A spin glass with local fields on the triangular lattice, repeating every 9 sites

The infinite triangular lattice consists of the integer points (x, y), with metric R² = x² + xy + y². Spins σ = ±1 have H = −Σ J σσ′ − Σ η σ, with bonds on the pairs at R² = 1. The couplings have periods (3,0) and (0,3). Counting x from 0 along each row, the rows y = 0 to 2 of a cell are abc, def, ghi. Two letters name a bond, which may cross into the next cell. Unless listed, J = 1 and η = 0.

Sample 1: J = −1 on ac, ag, ah, ef; η = −1 on b.
Sample 2: J = −1 on ah, bh, ce, dg, eh, fi; η = −1 on g; η = 1 on f, h; η = −2 on i; η = 2 on a, e.
Sample 3: J = −1 on ac, cf, hi; η = −1 on b, d; η = 2 on h.
Sample 4: J = −1 on ac, af, dg, fh, hi; η = −1 on b; η = −2 on i; η = 2 on g.

Bound each sample's ground-state energy per cell, E₀, over all configurations of the infinite lattice.

Per cell, E = −S + 2W, where S is the sum of the strengths |J| and |η|, and W is that sum over the broken (positive) terms. A loop with a negative product of J, or a path [a…b] with a negative product of J and its two end fields, must break one of these terms. If such loops and paths are weighted so that those through each term add to at most its strength, their total weight is at most W. Those tried here repeat no letter, paths have at most 6 terms, and loops must close in the infinite lattice.

Sample 1 has S = 28. Its shortest candidates have 3 terms (abh, acf, cef, efh), and the best weights give W ≥ 3. Breaking ab, cf, eh in every cell would pay for these, but gives adbh no break. Allowing up to 4, 5 terms (12, 34 candidates) gives 7/2, 4.
The certificate puts weight 1 on acf, efh, abih, adbhg. So E₀ ≥ −28 + 2·4 = −20.
Setting σ = −1 on the whole cell breaks ac, ag, ah, ef, so W = 4 and E₀ = −20. The shortest loops and paths proved 75% of W. A ground state can break terms with spare strength only at zero density, and here these are bc, be, ce, cg, ci, de, df, dg, di, eg, fi, gi, b.

Sample 2 has S = 36. Its shortest candidates have 3 terms ([ag], [ah], [eg], [eh], [gh], [hi], agh, bce, bhi, cef, deg, dfi, dgi, efh, egh, fhi), and the best weights give W ≥ 7. Breaking ah, ce, de, di, eh, hi, g in every cell (a single letter is a field) would pay for these, but gives abhg no break. Allowing up to 4 terms (53 candidates) gives 9.
The certificate puts weight 1 on bce, deg, dfi, efh, [aci], [fcg]; 1/2 on agh, bhi, [ah], [hi], abhg, [abi]. So E₀ ≥ −36 + 2·9 = −18.
Setting σ = +1 on the whole cell breaks ah, bh, ce, dg, eh, fi, g, i, so W = 9 and E₀ = −18. The shortest loops and paths proved 78% of W. Strength is spare on ad, af, bd, gi, e.

Sample 3 has S = 31. Its shortest candidates have 3 terms ([bh], acg, bhi, cef, fhi), and the best weights give W ≥ 4. Breaking ac, bh, ce, hi in every cell would pay for these, but gives afcg no break. Allowing up to 4 terms (22 candidates) gives 5.
The certificate puts weight 1 on acg, cef, fhi, [bh], [dgh]. So E₀ ≥ −31 + 2·5 = −21.
Setting σ = +1 on the whole cell breaks ac, cf, hi, b, d, so W = 5 and E₀ = −21. The shortest loops and paths proved 80% of W. Strength is spare on ab, ad, af, ah, bc, bd, be, bi, ci, de, df, di, eg, eh, gi.

Sample 4 has S = 32. Its shortest candidates have 3 terms ([gi], acg, adf, bhi, deg, dgi, efh), and the best weights give W ≥ 6. Breaking ac, ad, bh, dg, ef, gi in every cell would pay for these, but gives afcg no break. Allowing up to 4 terms (30 candidates) gives 7.
The certificate puts weight 1 on adf, acg, deg, efh, [gi], abih, [bhg]. So E₀ ≥ −32 + 2·7 = −18.
Setting σ = −1 on the whole cell breaks ac, af, dg, fh, hi, g, so W = 7 and E₀ = −18. The shortest loops and paths proved 86% of W. Strength is spare on bc, bd, be, ce, cf, ci, di, fi, i.

All this took 0.1 s.